Ground-state bootstrap of coupled anharmonic modes

On the whole of ℝ³, with ħ = 1, H = ½(p_x² + p_y² + p_z²) + V and
  V = −0.5x² + 0.1x⁴ + 2y² + 0.25y⁴ + 0.5z⁴ + 0.5x²y² − xy² + 0.1xyz² − 0.5yz².
Bound the ground energy E₀ on both sides.

Bounds, including derived ones, are rounded outwards (lower ones down, upper ones up). Widths, growth factors and percentages come from the printed numbers.

The ground state is invariant under z → −z. The partial derivatives of V are
  V_x = 0.4x³ + xy² + 0.1yz² − y² − x
  V_y = x²y + 0.1xz² + y³ − 2xy − 0.5z² + 4y
  V_z = 0.2xyz + 2z³ − yz
Stationarity, ⟨[H, O]⟩ = 0, gives
  O = xp_x: ⟨p_x²⟩ = 0.4⟨x⁴⟩ + ⟨x²y²⟩ + 0.1⟨xyz²⟩ − ⟨xy²⟩ − ⟨x²⟩
  O = yp_y: ⟨p_y²⟩ = ⟨x²y²⟩ + 0.1⟨xyz²⟩ + ⟨y⁴⟩ − 2⟨xy²⟩ − 0.5⟨yz²⟩ + 4⟨y²⟩
  O = zp_z: ⟨p_z²⟩ = 0.2⟨xyz²⟩ + 2⟨z⁴⟩ − ⟨yz²⟩
  O = p_x: 0.4⟨x³⟩ + ⟨xy²⟩ + 0.1⟨yz²⟩ − ⟨y²⟩ − ⟨x⟩ = 0
  O = p_y: ⟨x²y⟩ + 0.1⟨xz²⟩ + ⟨y³⟩ − 2⟨xy⟩ − 0.5⟨z²⟩ + 4⟨y⟩ = 0
So E₀ = ⟨ε⟩, with ε = 0.3x⁴ + 1.5x²y² + 0.3xyz² + 0.75y⁴ + 1.5z⁴ − 2.5xy² − 1.25yz² − x² + 4y².

Every state has ⟨O†O⟩ ≥ 0, and the ground state also has ⟨O†[H, O]⟩ ≥ 0, as O cannot lower its energy. For O = ∂_x + W, with a polynomial W, these are ⟨P⟩ ≥ 0 and ⟨N⟩ ≥ 0, where
  P = xV_x + W² − W_x, N = ½V_xx − 2WV_x + 0.5|∇W|², and likewise in the other variables.

From below:
  O = ∂_x − 0.5 + 0.2x + 0.2x² + 0.3y²: P₁ = 0.44x⁴ + 1.12x²y² + 0.1xyz² + 0.09y⁴ + 0.08x³ − 0.88xy² − 1.16x² − 0.3y² − 0.6x + 0.05
  O = ∂_y + 2.4y − 0.4xy − 0.2z²: P₂ = 1.16x²y² + 0.26xyz² + y⁴ + 0.04z⁴ − 3.92xy² − 1.46yz² + 9.76y² + 0.4x − 2.4
  O = ∂_z + z: P₃ = 0.2xyz² + 2z⁴ − yz² + z² − 1
  ε − 0.5P₁ − 0.5P₂ − 0.5P₃ = 0.08x⁴ + 0.36x²y² + 0.02xyz² + 0.205y⁴ + 0.48z⁴ − 0.04x³ − 0.1xy² − 0.02yz² − 0.42x² − 0.73y² − 0.5z² + 0.1x + 1.675
This equals 0.86 + vᵀGv, where the positive pivots of G's Gaussian elimination show that it is a sum of squares:
  v = (z², y², xy, x², y, x, 1), G = [0.48, 0, 0.01, 0, −0.01, 0, −0.25; 0, 0.205, 0, 0.12, 0, −0.029, −0.37; 0.01, 0, 0.12, 0, −0.021, −0.001, 0; 0, 0.12, 0, 0.08, 0.001, −0.02, −0.22; −0.01, 0, −0.021, 0.001, 0.01, 0, 0; 0, −0.029, −0.001, −0.02, 0, 0.02, 0.05; −0.25, −0.37, 0, −0.22, 0, 0.05, 0.815], pivots ≈ 0.48, 0.21, 0.12, 0.0098, 0.0061, 0.015, 0.012
Hence E₀ ≥ 0.86.

From above:
  O = ∂_x + 1.2x: N₄ = −0.96x⁴ − 2.4x²y² − 0.24xyz² + 2.4xy² + 3x² + 0.5y² + 0.22
  O = ∂_y + 3y: N₅ = −6x²y² − 0.6xyz² − 6y⁴ + 12xy² + 3yz² + 0.5x² − 22.5y² − x + 6.5
  O = ∂_z + 2.1z: N₆ = −0.84xyz² − 8.4z⁴ + 4.2yz² + 0.1xy + 3z² − 0.5y + 2.205
  −ε − 0.32N₄ − 0.16N₅ − 0.24N₆ − 0.1V_x + 0.01V_y = 0.0072x⁴ + 0.228x²y² + 0.0744xyz² + 0.21y⁴ + 0.516z⁴ − 0.04x³ + 0.01x²y − 0.288xy² + 0.001xz² + 0.01y³ − 0.248yz² − 0.04x² − 0.044xy − 0.46y² − 0.725z² + 0.26x + 0.16y − 1.6396
This equals −2.26 + vᵀGv:
  v = (z², y², xy, x², y, x, 1), G = [0.516, 0, 0.0372, 0, −0.124, 0.0005, −0.3625; 0, 0.21, 0, 0.0367, 0.005, −0.0991, −0.26; 0.0372, 0, 0.1546, 0, −0.0449, 0.0043, −0.019; 0, 0.0367, 0, 0.0072, 0.0007, −0.02, −0.0485; −0.124, 0.005, −0.0449, 0.0007, 0.06, −0.003, 0.08; 0.0005, −0.0991, 0.0043, −0.02, −0.003, 0.057, 0.13; −0.3625, −0.26, −0.019, −0.0485, 0.08, 0.13, 0.6204], pivots ≈ 0.52, 0.21, 0.15, 7.9×10⁻⁴, 0.022, 9.7×10⁻⁴, 0.022
Hence E₀ ≤ 2.26.

Give weight 1 to x, y and z and weight 2 to each momentum. Both conditions, for all O up to a total weight, and stationarity, for products of two such O, form a semidefinite program in the moments. Its least and greatest ⟨H⟩ bound E₀, and its duals are checked exactly. The width between the bounds is relative to the zero-point energy, E₀ − min V ≈ 2.06.

constraints | free moments | lower | upper | width | seconds
⟨V⟩ with position moments only | 21 | −0.6251 | none | — | 0.03
weight 2, without ⟨O†[H, O]⟩ ≥ 0 | 18 | 0.97 | none | — | 0.04
weight 2 (13 operators) | 28 | 0.97 | 2.08 | 0.54 | 0.07
weight 3 (32 operators) | 78 | 1.416 | 1.59 | 0.084 | 0.5
weight 4 (71 operators) | 149 | 1.43590 | 1.452 | 0.0078 | 6
weight 5 (140 operators) | 297 | 1.4362124 | 1.43633 | 5.7×10⁻⁵ | 69

Trial states give E₀ ≤ 1.4439 (Hartree product) and E₀ ≤ 1.4362149 (24 oscillator states a variable). The bootstrap's upper bound passes the first at weight 5.

With constraints left out at weight 3, each bound's distance from the opposite end of the best interval, [1.4362124, 1.4362149], grows by the factor in brackets:

restriction | lower | upper
momenta appear in no product | 1.401 (×1.7) | 2.03 (×3.9)
no O above weight 2 mixes variables | 1.33 (×5.3) | 1.72 (×1.8)
⟨O†[H, O]⟩ ≥ 0 only to weight 2, stationarity kept | 0.97 (×23) | 2.08 (×4.2)
no O of weight 3 acts on x | 1.14 (×15) | 1.82 (×2.5)

The same constraints bound other means. The further columns are uncertified.

mean of | certified at weight 3 | a loose optimum at weight 2, without ⟨O†[H, O]⟩ ≥ 0 | Hartree product state
x | [0.28, 1.03] | 0.11 | 0.91
y | [0.0295, 0.0359] | 0.039 | 0.034
x² | [1.35, 1.80] | 2.26 | 1.54
y² | [0.221, 0.246] | 0.22 | 0.24
z² | [0.350, 0.373] | 0.51 | 0.36
xy | [0.006, 0.036] | 0.010 | 0.031
y²z² | [0.077, 0.100] | 0.11 | 0.087
x²z² | [0.47, 0.72] | 1.14 | 0.56
x⁴ | [3.8, 5.5] | 5.96 | 4.57

The covariance of x and y is in [−0.031, 0.028], which leaves its sign open. The variance of y is at least 0.219, so the dipole sum rule makes its polarizability at least 4 × 0.219² ≥ 0.191. A Gaussian with variances 0.48, 0.24 and 0.35, centred at (1, 0.03, 0), gives E₀ ≤ 1.4978, above the best upper bound by 3.0% of the zero-point energy.